Cutting a C₁₄H₁₄ hydrocarbon with one hexagon into fragments: lower bounds in the Hubbard model

The molecule is C₁₄H₁₄, with the SMILES C=CC=CC(C=C)=Cc1ccccc1. Its 14 carbons, numbered in that order, have one π orbital each, and the 14 bonds are 1–2–…–7, 8–9–…–14, 5–8 and 9–14. The Hamiltonian is H = −t Σ hᵢⱼ + U Σ nᵢ↑nᵢ↓, where hᵢⱼ = Σσ (c†ᵢσ cⱼσ + h.c.) hops along a bond. Here t = 1 and U = 12, so energies are in units of t.

We bound E₀, the lowest energy of this finite lattice model with 14 π electrons, using interacting pieces of at most six atoms.

Bounds are rounded outwards (lower ones down, upper ones up). Gaps and percentages come from the printed numbers.

From above, the best determinant found, which breaks spin symmetry with |n↑ − n↓| up to 0.99, gives −2.314 and a matrix-product state of bond dimension 200 gives E₀ ≤ −3.180, with a hopping energy of −6.21. For a lower bound, put xᵢ = nᵢ − 1 and qᵢ = xᵢ²/2. Since Σxᵢ = 0, the on-site terms equal 12Σqᵢ. If H is cut into pieces, E₀ is at least the sum of their lowest eigenvalues, each taken over all electron numbers N and spins S (Anderson's bound).

Start with the bonds. Each term is shared equally among those of the 14 pieces that contain it. Like pieces share a row.

piece | how many | N, S | energy ≥
−h₁₂ + 12q₁ + 6q₂ | 2 | 2, 0 | −0.42443
−h₂₃ + 6(q₂ + q₃) | 6 | 2, 0 | −0.60556
−h₄₅ + 6q₄ + 4q₅ | 6 | 2, 0 | −0.70157

So E₀ ≥ −2×0.42443 − 6×0.60556 − 6×0.70157 = −8.69164. The pieces' ground states disagree: ⟨q₆⟩ is 0.022 in {6, 7} but 0.055 in {5, 6} (the symmetry-averaged trial state has 0.018). Moving a little of a term to the piece where it contributes the higher energy raises the sum.

The next table tunes the shares, then adds a free-electron piece that spans the whole graph (its minimum is −Σ|one-electron levels|), and then lets overlapping pieces trade terms Sᵢ·Sⱼ, xᵢxⱼ and longer hops that cancel in the sum. A piece that lies inside a larger one is dropped. A linking piece is a bond that those rings miss, with its neighbours if that makes at most six.

pieces | how many | atoms in each | equal | tuned | free piece | trades | gap/hopping energy | seconds
bonds | 14 | 2 | −8.692 | −8.479 | −8.479 | −8.479 | 85% | 2.2
stars (an atom and its neighbours) | 12 | 3–4 | −4.925 | −3.746 | −3.746 | −3.675 | 8.0% | 6.3
connected triples | 16 | 3 | −5.255 | −4.092 | −4.092 | −4.055 | 14% | 7.6
hexagons with linking pieces | 7 | 4–6 | −4.281 | −3.375 | −3.374 | −3.318 | 2.2% | 22
connected sets of four | 20 | 4 | −4.967 | −3.570 | −3.570 | −3.458 | 4.5% | 23
bonds with all their neighbours | 12 | 4–5 | −4.659 | −3.457 | −3.457 | −3.385 | 3.3% | 13

For the hexagons with linking pieces, the three steps remove 82%, 0.1% and 5% of the equal shares' gap.

Here is a whole certificate on the hexagons with linking pieces, with the shares from the column “tuned” rounded. A piece's slack is its mean in the trial state less its bound.

piece | copies | N, S | energy ≥ | slack
−h₁₂ − 0.85h₂₃ − 0.3h₃₄ + 12q₁ + 11.8q₂ + 7.9q₃ − 0.1q₄ | 1 | 4, 0 | −0.538 | 0.011
−0.15h₂₃ − 0.4h₃₄ − 0.2h₄₅ + 0.2q₂ + 3.85q₃ + 5.45q₄ − 0.05q₅ | 1 | 3, 1/2 or 5, 1/2 | −0.189 | 0.024
−0.3h₃₄ − 0.5h₄₅ − 0.15h₅₆ − 0.2h₅₈ + 0.25q₃ + 6.5q₄ + 4.7q₅ + 0.05q₆ + 0.45q₈ | 1 | 5, 1/2 | −0.275 | 0.035
−0.2h₄₅ − 0.75h₅₆ − 0.25h₅₈ − h₆₇ + 5.1q₅ + 11.85q₆ + 12q₇ + 0.55q₈ | 1 | 5, 1/2 | −0.549 | 0.021
−0.1(h₄₅ + h₅₆ + h₈₉) − 0.2h₅₈ + 0.15q₄ + 2.35q₅ + 0.1q₆ + 1.95q₈ | 1 | 5, 1/2 | −0.128 | 0.021
−0.35h₅₈ − 0.9h₈₉ − 0.55(h₉,₁₀ + h₉,₁₄) − 0.1q₅ + 9.05q₈ + 12.25q₉ + 0.85(q₁₀ + q₁₄) | 1 | 5, 1/2 | −0.545 | 0.075
−0.45(h₉,₁₀ + h₉,₁₄) − (h₁₀,₁₁ + h₁₁,₁₂ + h₁₂,₁₃ + h₁₃,₁₄) − 0.25q₉ + 11.15(q₁₀ + q₁₄) + 12(q₁₁ + q₁₂ + q₁₃) | 1 | 5, 1/2 or 7, 1/2 | −1.167 | 0.022

So E₀ ≥ −0.538 − 0.189 − 0.275 − 0.549 − 0.128 − 0.545 − 1.167 = −3.391. The slacks add up to 0.209, which is this certificate's gap up to rounding, and 36% of that lies in the piece on {5, 8, 9, 10, 14}. The best entry in the table of all the cuts gives −3.318 ≤ E₀ ≤ −3.180.